The Ising ferromagnet in a field on a three-dimensional net with coordination 2, 3, 4 and 6, from its Lee–Yang zeros

The infinite net has sites A to E in each cell (r₁,r₂,r₃). The bonds are A–A(0,0,1), A–B, B–B(0,0,1), B–C, B–D, B–E(0,−1,0), C–E(−1,0,0), D–D(0,0,1), D–E and their translates, where a bare letter means cell 0. Relative to all spins up, each bond of unlike spins has weight u = e^(−2βJ) = 2/3, and each down spin z = e^(−2βh) = 1/2. Bound p = lim (ln Z)/N per site.

Bounds are rounded outwards (lower ones down, upper ones up), and the table's gaps come from the printed numbers.

By Lee and Yang all zeros lie at z = e^(iθ), so p is the mean of g(x) = ½ ln(1/4 + (1/2)x) over x = 2 − 2cos θ in [0, 4], and g's derivatives alternate in sign. The cluster expansion p = Σ bₖzᵏ gives cₖ = ⟨cos kθ⟩ = −k bₖ, and then ⟨x⟩ = 2 − 2c₁, ⟨x²⟩ = 6 − 8c₁ + 2c₂, and so on.

A cell has one site of coordination 2, two sites of coordination 3, one site of coordination 4 and one site of coordination 6, nine bonds, no triangles and two four-rings. Expanding the density of down spins on Weitz's tree of self-avoiding walks gives, per cell of five sites:
5b₁ = u² + 2u³ + u⁴ + u⁶, so c₁ = −964/3645
5b₂ = u³ + (1/2)u⁴ + u⁷ − (3/2)u⁸ − 2u⁹ − (3/2)u¹², so c₂ ≈ −0.1326
5b₃ = u⁵ − (2/3)u⁶ + u⁷ + 4u⁸ − (13/3)u⁹ − 8u¹⁰ + 3u¹¹ + (4/3)u¹² − 6u¹³ + 2u¹⁴ + 6u¹⁵ − u¹⁶ + (10/3)u¹⁸, so c₃ ≈ −0.04303
5b₄ = (1/2)u⁶ + 3u⁷ − (3/4)u⁸ + 4u⁹ − 21u¹¹ − u¹² + 2u¹³ − (33/2)u¹⁴ + 21u¹⁵ + (125/4)u¹⁶ − 14u¹⁷ − 5u¹⁸ + 25u¹⁹ − 6u²⁰ − 20u²¹ + 5u²² − (35/4)u²⁴, so c₄ ≈ −0.06487
5b₅ = u⁷ + 4u⁸ + u⁹ − (9/5)u¹⁰ + 16u¹¹ − 25u¹² − 66u¹³ − 10u¹⁴ + (17/5)u¹⁵ + 100u¹⁶ + 120u¹⁷ − 95u¹⁸ − 15u¹⁹ + (626/5)u²⁰ − 99u²¹ − 152u²² + 73u²³ + 29u²⁴ − 104u²⁵ + 22u²⁶ + 70u²⁷ − 21u²⁸ + (126/5)u³⁰, so c₅ ≈ −0.04236
The next cₖ are about −0.0227, −0.00651, 0.0115, 0.0265, 0.0266, 0.0242.

For k = 0, 1, …, the moments mₖ = ⟨xᵏ⟩ begin 1, 9218/3645, 6953546/885735, then about 26.4291, 92.7546, 333.917. The means of (4 − x)xᵏ begin 5362/3645, 401270/177147, then about 4.97324, 12.9620, 37.1014. These means, and the rules and series below, use the unrounded cₖ.

A Gauss, Radau or Lobatto rule replaces the spectrum by a few weighted nodes with the same moments up to order K, fixing none, one or both ends of x's range as nodes. The others are the roots of a polynomial that is orthogonal under the weight which vanishes at those ends. The rule integrates a Hermite interpolant of g, whose remainder has one sign, so rules with a node at 0 give lower bounds and the others upper bounds.
K = 1: Lobatto gives 0.3678 g(0) + 0.6322 g(4) ≈ −0.255 + 0.256, so p ≥ 0.001.
   Gauss gives g(2.529), so p ≤ 0.208.
K = 2: Radau gives 0.18534 g(0) + 0.8147 g(3.104) ≈ −0.1285 + 0.2399, so p ≥ 0.111.
   Radau gives 0.5979 g(1.540) + 0.4021 g(4) ≈ 0.006 + 0.163, so p ≤ 0.169.
K = 3: Lobatto gives 0.1098 g(0) + 0.5718 g(2.196) + 0.3184 g(4) ≈ −0.076 + 0.085 + 0.129, so p ≥ 0.138.
   Gauss, from the roots of x² − 4.5191x + 3.5779, gives 0.3910 g(1.024) + 0.6090 g(3.496) ≈ −0.053 + 0.211, so p ≤ 0.158.
K = 4: Radau, from the roots of x² − 5.203x + 5.701, gives 0.06902 g(0) + 0.41369 g(1.5686) + 0.517289 g(3.63436) ≈ −0.04784 + 0.00698 + 0.18782, so p ≥ 0.1469.
   Radau, from the roots of x² − 3.5712x + 2.1183, gives 0.2802 g(0.7512) + 0.4752 g(2.820) + 0.2446 g(4) ≈ −0.0657 + 0.1204 + 0.0992, so p ≤ 0.1539.

Gaps are relative to the last row's midpoint, p ≈ 0.152, and K = 9 is skipped.
K | p ≥ | p ≤ | gap/p
5 | 0.1500 | 0.1527 | 1.8%
6 | 0.15119 | 0.15220 | 0.66%
7 | 0.15164 | 0.15204 | 0.26%
8 | 0.15181 | 0.15198 | 0.11%
10 | 0.151913 | 0.151939 | 0.017%
11 | 0.1519246 | 0.1519346 | 0.0066%
These rules and 11 exact moments took 7 s. The cluster expansion begins with about 0.1322 + 0.01657 + 0.001793 + 0.001014 ≈ 0.1516. Over a range of z, K = 8 gives:
z | p ≥ | p ≤
1/10 | 0.027126 | 0.027127
1/4 | 0.070557 | 0.070559
1/2 | 0.15181 | 0.15198
3/4 | 0.2460 | 0.2495
9/10 | 0.304 | 0.318

The magnetization is M = ⟨(3/4)/(1/4 + (1/2)x)⟩. That function's derivatives have the opposite signs, so the K = 11 rules swap sides and give 0.64713 ≤ M ≤ 0.64735. Using only |cₖ| ≤ 1 beyond order 11 would leave a gap of 7.6×10⁻⁵ in p, 7.6 times the one in the row K = 11.